The vertical singlet–triplet gap of propionitrile, by partitioning

Propionitrile, C₃H₅N, has the SMILES CCC#N, whose order numbers its heavy atoms. The conformer taken has these (x, y, z) in Å and their images under x → −x: C1 (0, 0.54, 0.88), C2 (0, −0.61, −0.14), C3 (0, −0.14, −1.53), N4 (0, 0.25, −2.62), H on C1 (−0.89, 1.17, 0.76), H on C1 (0, 0.13, 1.89), H on C2 (−0.88, −1.25, 0). Ĥ is the Coulomb Hamiltonian of 22 electrons (8 more are frozen) in 13 orbitals: 5a′² 6a′² 7a′² 8a′² 1a″² 9a′² 10a′² 2a″² 11a′² 12a′² 3a″² of Hartree–Fock (RHF) in cc-pVDZ, and the lowest 2 of the 10 virtual combinations closest to the STO-3G space. Its rounded integrals define a finite-basis problem, not the continuum one. Energies are in mEh, with totals counted from E(RHF) = −170.975 Eh. The Fock levels are 5a′ −1216 (54% on N4), 6a′ −1080 (36% on C2), 7a′ −910 (34% on H), 8a′ −699 (38% on C2), 1a″ −654, 9a′ −587 (34% on C1), 10a′ −560 (32% on N4), 2a″ −539 (46% on H), 11a′ −537 (44% on N4), 12a′ −453 (50% on N4), 3a″ −452 (50% on N4), 13a′ 311 (47% on C3) and 4a″ 315 (48% on C3). Percentages are uncertified weights of orbitals on atoms (all H together) and, below, of vectors in excitations i → a of the RHF determinant (only the largest are listed). The active orbitals are then relaxed to minimize the mean energy of the two states below (CASSCF), and keep their names.

Bound G = E(triplet) − E(singlet) between the lowest states of each spin in these orbitals (labels in Cs), from growing sets of perturbatively selected configurations. Bounds are rounded outwards. Widths are taken from the printed bounds; other table entries, intermediate steps and diagnostics use unrounded values.

As an exception, the bounds on G come from the printed bounds on the two energies. The Ritz bound U is rounded up.

Each set starts from the heaviest configuration in its spin's lowest state, as found by an untimed diagonalization. The kept configurations give a Ritz bound U, with residual r. Replacing Ĥ's block among the others by anything smaller gives a lower bound, as a small Schur complement. Two choices are a flat floor q, and a scaled diagonal U + κ(D − U), with D each configuration's mean energy. The best q and κ are found from that whole block, and proved by Cholesky factorizations. For small r, the scaled bound is usually about U − e₂/κ, where e₂ = Σr²/(D − U) is the second-order correction.

The singlet (1226 ¹A′ states) starts from RHF's occupations. Its largest second-order terms are 46.0 (12a′ 3a″ → 13a′ 4a″), 20.4 (12a′² → 13a′²) and 20.0 (3a″² → 4a″²). With a residual norm of 320.20 and q = 276, the flat bound is 139.58 − √(136.42² + 320.20²) ≈ −208.5.
kept | ms | U | ‖r‖ | q | flat bound | e₂ | κ | scaled bound | state that limits κ
1 | 430 | 3.2 | 320 | 276 | −208.5 | 114 | 0.44 | −174.1 | 32% 11a′ → 13a′
7 | 460 | −56.0 | 174 | 276 | −131.2 | 22.8 | 0.48 | −100.6 | 28% 11a′ → 13a′
23 | 540 | −69.1 | 122 | 325 | −106.3 | 8.78 | 0.51 | −86.5 | 24% 11a′ → 13a′
83 | 510 | −77.3 | 58.6 | 343 | −88.3 | 1.60 | 0.53 | −80.7 | 7.5% 10a′ 2a″² 11a′ → 13a′² 4a″²
229 | 530 | −78.70 | 25.3 | 350 | −80.85 | 0.240 | 0.53 | −79.19 | 8.1% 10a′ 2a″² 11a′ → 13a′² 4a″²
553 | 1100 | −78.933 | 9.80 | 1137 | −79.023 | 0.0279 | 0.58 | −78.986 | 16% 10a′ 2a″² 11a′ → 13a′² 4a″²
With 229 kept, the scaled bound is 0.23 under the uncertified −78.964, and the flat one 1.9. Plain U − e₂ is no bound: with 23 kept it gives −77.88, above that −78.964.

The triplet (1491 ³A′ states) starts from 12a′ → 13a′. Left outside is a state that is 89% 3a″ → 4a″, too low for a useful κ. With a residual norm of 205.96 and q = 197, the flat bound is 224.55 − √(27.55² + 205.96²) ≈ 16.7.
kept | ms | U | ‖r‖ | q | flat bound | e₂ | κ | scaled bound | state that limits κ
1 | 630 | 252.2 | 206 | 197 | 16.7 | – | – | – | 89% 3a″ → 4a″
6 | 910 | 202.7 | 140 | 369 | 89.2 | 18.3 | 0.42 | 136.1 | 24% 11a′ → 13a′
27 | 1100 | 181.8 | 94.8 | 563 | 144.4 | 5.72 | 0.46 | 168.0 | 14% 11a′ 3a″ → 13a′ 4a″
96 | 2000 | 177.2 | 55.6 | 589 | 156.7 | 1.71 | 0.49 | 173.4 | 18% 2a″ 11a′ → 13a′ 4a″
270 | 810 | 175.47 | 26.3 | 619 | 173.41 | 0.313 | 0.50 | 174.79 | 12% 8a′ 11a′ → 13a′²
671 | 1600 | 175.130 | 5.92 | 739 | 175.050 | 0.0134 | 0.54 | 175.101 | 6.8% 8a′ 2a″ 11a′ 3a″ → 13a′² 4a″²
With 270 kept, the scaled bound is 0.32 under the uncertified 175.114, and the flat one 1.7. Plain U − e₂ is no bound: with 6 kept it gives 184.4, above that 175.114. Ignoring the signs outside the kept 270, as Gershgorin's discs do, would cut κ from 0.50 to −0.49.

Factorizations show that no other symmetry of either spin in this space falls below its bound. Row by row, with the better lower bound, G lies in [13.5, 426.3], [192.1, 303.3], [237.1, 268.3], [250.7, 257.9], [253.49, 254.66] and [254.034, 254.116]. The last is [6.9126, 6.9149] eV, with a width of 0.032% of the uncertified |G| = 254.1 mEh. In this space the singlet is lower, as row 1 is the first to show.

Varying C1–C2 (moving its two sides rigidly), with new orbitals and about 45% kept:
C1–C2 | singlet | energy | triplet | energy | G
1.30 Å | ¹A′, 93% RHF's occupations | [−33.806, −33.770] | ³A′, 44% 3a″ → 4a″ | [220.878, 220.900] | [254.648, 254.706]
1.54 Å | ¹A′, 93% RHF's occupations | [−78.986, −78.933] | ³A′, 46% 12a′ → 13a′ | [175.101, 175.130] | [254.034, 254.116]
1.80 Å | ¹A′, 93% RHF's occupations | [−51.452, −51.406] | ³A′, 48% 12a′ → 13a′ | [200.454, 200.483] | [251.860, 251.935]
2.10 Å | ¹A′, 92% RHF's occupations | [17.687, 17.701] | ³A′, 75% 12a′ → 13a′ | [189.914, 189.922] | [172.213, 172.235]
2.50 Å | ¹A′, 84% RHF's occupations | [62.245, 62.253] | ³A′, 88% 12a′ → 13a′ | [135.304, 135.307] | [73.051, 73.062]

So G falls at each step from 1.30 Å to 2.50 Å.